14 s and d bosons between the O(6) and SU(3) limits: the lowest L = 0 level

In the interacting boson model of a nucleus, 14 bosons occupy one s and five d states. With n_d the number of d bosons, d̃_m = (−1)^m d_(−m) and T_k = [d† × d̃] coupled to rank k,
H = −Q·Q, Q = d†s + s†d̃ − 0.8 (√7/2) T₂,
in units of the quadrupole strength. Bound E, the lowest energy with angular momentum L = 0.

After allowing for any numerical error, bounds are rounded outwards (lower ones down, upper ones up), and gaps come from the printed numbers. In the pair matrices, diagonal elements are rounded down, and the others away from zero.

Q = 0.2 Q′ + 0.8 Q″ mixes generators of O(6) and SU(3), so Q·Q = 0.2 Q′·Q′ + 0.8 Q″·Q″ − 0.28 T₂·T₂. In the labels σ of O(6) and τ of O(5), Q′·Q′ = σ(σ + 4) − τ(τ + 3), while Q″·Q″ = C/2 − 3L(L + 1)/8 with the SU(3) Casimir C = λ² + μ² + λμ + 3λ + 3μ, and T₂·T₂ = [4n_d(n_d + 5) − 4τ(τ + 3) + L(L + 1)]/14. So at L = 0, H = f − 0.2 σ(σ + 4) − 0.4 C, with f = 0.4 n_d + 0.08 n_d² + 0.12 τ(τ + 3), and E is at least the sum of the parts' minima. This L allows τ = 0, 3, 6, 9, 12 with n_d = τ, τ + 2, …, and f is least at n_d = 0, τ = 0. With σ ≤ 14 and C ≤ 28·31 (at λ = 28, μ = 0), E ≥ 0 − 50.4 − 347.2 ≥ −397.60. The first two parts both conserve τ, and together are tridiagonal in n_d, since σ(σ + 4) = 14·18 − P†P with P = d̃·d̃ − s². At τ = 0 the diagonal is (−14, −20.88, −23.92, −23.12, −18.48, −10, 2.32, 18.48) and the off-diagonal −0.2·(√1820, √3696, √4860, √4928, √3900, √2160, √476), with no eigenvalue below −45.29. Next, τ = 3 has none below −42.31, τ = 6 none below −36.13 and τ = 9 none below −26.31, nor does the remaining τ. So E ≥ −45.29 − 347.2 ≥ −392.49.

H is also a sum over 91 pairs, once one-body terms are shared among 13 partners. On the pair states (s², d²) of spin 0, (sd, d²) of spin 2 and d² of spin 4, the pair Hamiltonian, rounded so that its lowest eigenvalues can only fall, is [−0.7693, −4.4722; −4.4722, −2.5662], [−2.5477, 2.9934; 2.9934, 0.1538] and −0.9662, with lowest eigenvalues ≥ −6.2294, −4.481 and −0.9662. So E ≥ 91·(−6.2294) ≥ −566.88. Fixing ⟨L·L⟩ = 0 gives −386.42. That optimum is no state, since its unrounded moments give ⟨|d†s − s†d̃|²⟩ ≈ −231 and ⟨T₃·T₃⟩ ≈ −48.

Squares of one-body operators can't be negative, so they can be subtracted from H first, as can any multiple of L·L, which vanishes in this sector. The best choice, rounded, is O₁†·O₁ + 0.3622 L·L, with O₁ = −0.114 d†s + 0.151 s†d̃ + 0.023 (√7/2) T₂. The pair matrices become [−0.7793, −4.3952; −4.3952, 1.4404], [−2.7575, 2.9918; 2.9918, 1.9894] and −4.2023, with lowest eigenvalues ≥ −4.2027, −4.203 and −4.2023. So E ≥ 91·(−4.203) ≥ −382.48. Unrounded, the bound is −382.45. Reoptimized, it falls to −382.66 without the squares of rank 2, while any other one kind can be left out to these digits.

The lowest L = 0 states of the three symmetry limits, and diagonalization (588 states), give upper bounds. The relaxations' moments are uncertified.
source | bound on E | ⟨n_d⟩ | ⟨n_d²⟩ | ⟨Q·Q⟩
U(5) vibrator | ≤ −69.99 | 0 | 0 | 70.00
O(6) γ-soft rotor | ≤ −274.74 | 6.07 | 40.73 | 274.74
SU(3) rotor | ≤ −380.51 | 8.99 | 84.12 | 380.51
diagonalization | ≤ −382.02 | 8.46 | 75.06 | 382.03
with squares (30 ms) | ≥ −382.45 | 8.42 | 77.88 | 382.44
pairs and L·L (20 ms) | ≥ −386.42 | 8.05 | 112.77 | 386.41
So −382.45 ≤ E ≤ −382.02, with the lower bound from the unrounded squares, which aren't printed. Relative to the quadrupole energy 382.03, the gaps are 4.1% for the separate Casimirs, 2.7% for the tridiagonal bound, 1.2% for pairs with ⟨L·L⟩ fixed and 0.11% with squares.

Two lower bounds and the upper bound, for even L up to 8:
L | tridiagonal | with squares | E ≤
0 | −392.49 | −382.45 | −382.02
2 | −389.91 | −380.28 | −379.83
4 | −384.44 | −375.20 | −374.70
6 | −376.07 | −367.23 | −366.65
8 | −364.79 | −356.36 | −355.68
E(2) − E(0) lies between 1.74 and 2.62, and the ratio [E(4) − E(0)]/[E(2) − E(0)] between 2.76 and 4.21, which excludes a harmonic vibrator's 2.